Bosons at fillings 1, 3/2 and 6 of the lowest Landau level, with softened Coulomb repulsion and a contact force

Spinless bosons on the infinite plane are confined to the lowest Landau level, with ν particles per flux quantum. Lengths are in magnetic lengths. The Coulomb law is softened over a length 1. The pair potential is v(r) = 0.5 × 1/√(r² + 1), with transform v̂(k) = 0.5 × 2π exp(−k)/k. A contact force adds the pseudopotential V₀ = 1. We bound ε, the least interaction energy per particle less the uniform mean field, in this projected model.

Bounds are rounded outwards: lower ones and their terms down, and upper ones (the trial states' energies) up. Gaps and percentages come from the printed numbers.

The guiding centres Rⱼ have a structure factor s = ⟨|Σⱼ exp(ik·Rⱼ)|²⟩/N ≥ 0, averaged over angles and without the mean density's peak. Write x = k² and [f] = ∫s f exp(−x/2) dx. A particle has on average aₘ = 2ν − 2(−1)ᵐ + [Lₘ] ≥ 0 partners of relative angular momentum m, with Laguerre's Lₘ(x). The statistics make aₘ = 0 for odd m. With U = 1 + v̂/(4π), ε = ε₀ + [U]/2, where ε₀ = −½∫U exp(−x/2) dx = −1.164, rounded down. Since s ≥ 0, any W ≤ U has [W] ≤ [U]. A certificate is a W whose moment the constraints bound from below. Interval arithmetic proves each inequality for all x > 0.

ν = 1.
W = −0.18L₁ + 0.023L₃ = −0.157 + 0.111x + 0.069x²/2 − 0.023x³/6 ≤ U

x | 0.5 | 1 | 2 | 4 | 7.4 | 10 | 15
U | 1.174 | 1.092 | 1.043 | 1.017 | 1.006 | 1.003 | 1.001
W | −0.093 | −0.015 | 0.172 | 0.594 | 1.000 | 0.570 | −3.667

So [W] = 0.314 + 0.314ν, and ε ≥ −1.164 + 0.314 = −0.850.

ν = 3/2. Use the same certificate.

So [W] = 0.314 + 0.314ν, and ε ≥ −1.164 + 0.392 = −0.772.

ν = 6. Use the same certificate.

So [W] = 0.314 + 0.314ν, and ε ≥ −1.164 + 1.099 = −0.065.

From above, a condensate with one vortex in each cell of area 2π has ε = νΣU(G²) exp(−G²/2), over nonzero reciprocal vectors. The triangular lattice's first shells, of six each, have G² = 4π/√3 times 1, 3 and 4, where U = 1.006, 1.001 and 1.000. The table sums all shells, unrounded.

State | ν = 1 | ν = 3/2 | ν = 6
triangular vortex lattice | 0.17 | 0.25 | 0.97
square vortex lattice | 0.19 | 0.28 | 1.10

Optimized lower bounds follow, first from the pair constraints up to a given m, and last with one group of them left out.

Constraints | ν = 1 | ν = 3/2 | ν = 6 | Time
s ≥ 0 alone | −1.17 | −1.17 | −1.17 | –
m ≤ 1 | −1.17 | −1.17 | −1.17 | 0.03 s
m ≤ 3 | −0.85 | −0.77 | −0.06 | 0.04 s
m ≤ 5 | −0.82 | −0.74 | −0.02 | 0.05 s
m ≤ 7 | −0.82 | −0.74 | −0.02 | 0.08 s
m ≤ 11 | −0.81 | −0.73 | −0.01 | 0.06 s
m ≤ 15 | −0.81 | −0.73 | −0.01 | 0.09 s
m ≤ 19 | −0.81 | −0.73 | −0.01 | 0.1 s
m ≤ 19 without the statistics' zeros | −1.17 | −1.17 | −1.17 | –
m ≤ 19 without aₘ ≥ 0 | −0.85 | −0.77 | −0.04 | –

With gaps relative to |ε₀|:
At ν = 1, −0.81 ≤ ε ≤ 0.17 (84%).
At ν = 3/2, −0.73 ≤ ε ≤ 0.25 (84%).
At ν = 6, −0.01 ≤ ε ≤ 0.97 (84%).

The first amplitudes at the relaxations' optima are uncertified, and 0 means under 0.0005.

m | 0 | 2 | 4 | 6
pseudopotential Vₘ | 1.27 | 0.155 | 0.117 | 0.0978
ν = 1: aₘ with pair constraints | 0.72 | 7.38 | 0 | 4.36
in the best trial state | 2.32 | 6.13 | 0 | 8.57
ν = 3/2: aₘ with pair constraints | 1.87 | 10.47 | 0 | 8.32
in the best trial state | 3.48 | 9.20 | 0 | 12.86
ν = 6: aₘ with pair constraints | 12.30 | 38.12 | 0 | 46.07
in the best trial state | 13.92 | 36.79 | 0 | 51.43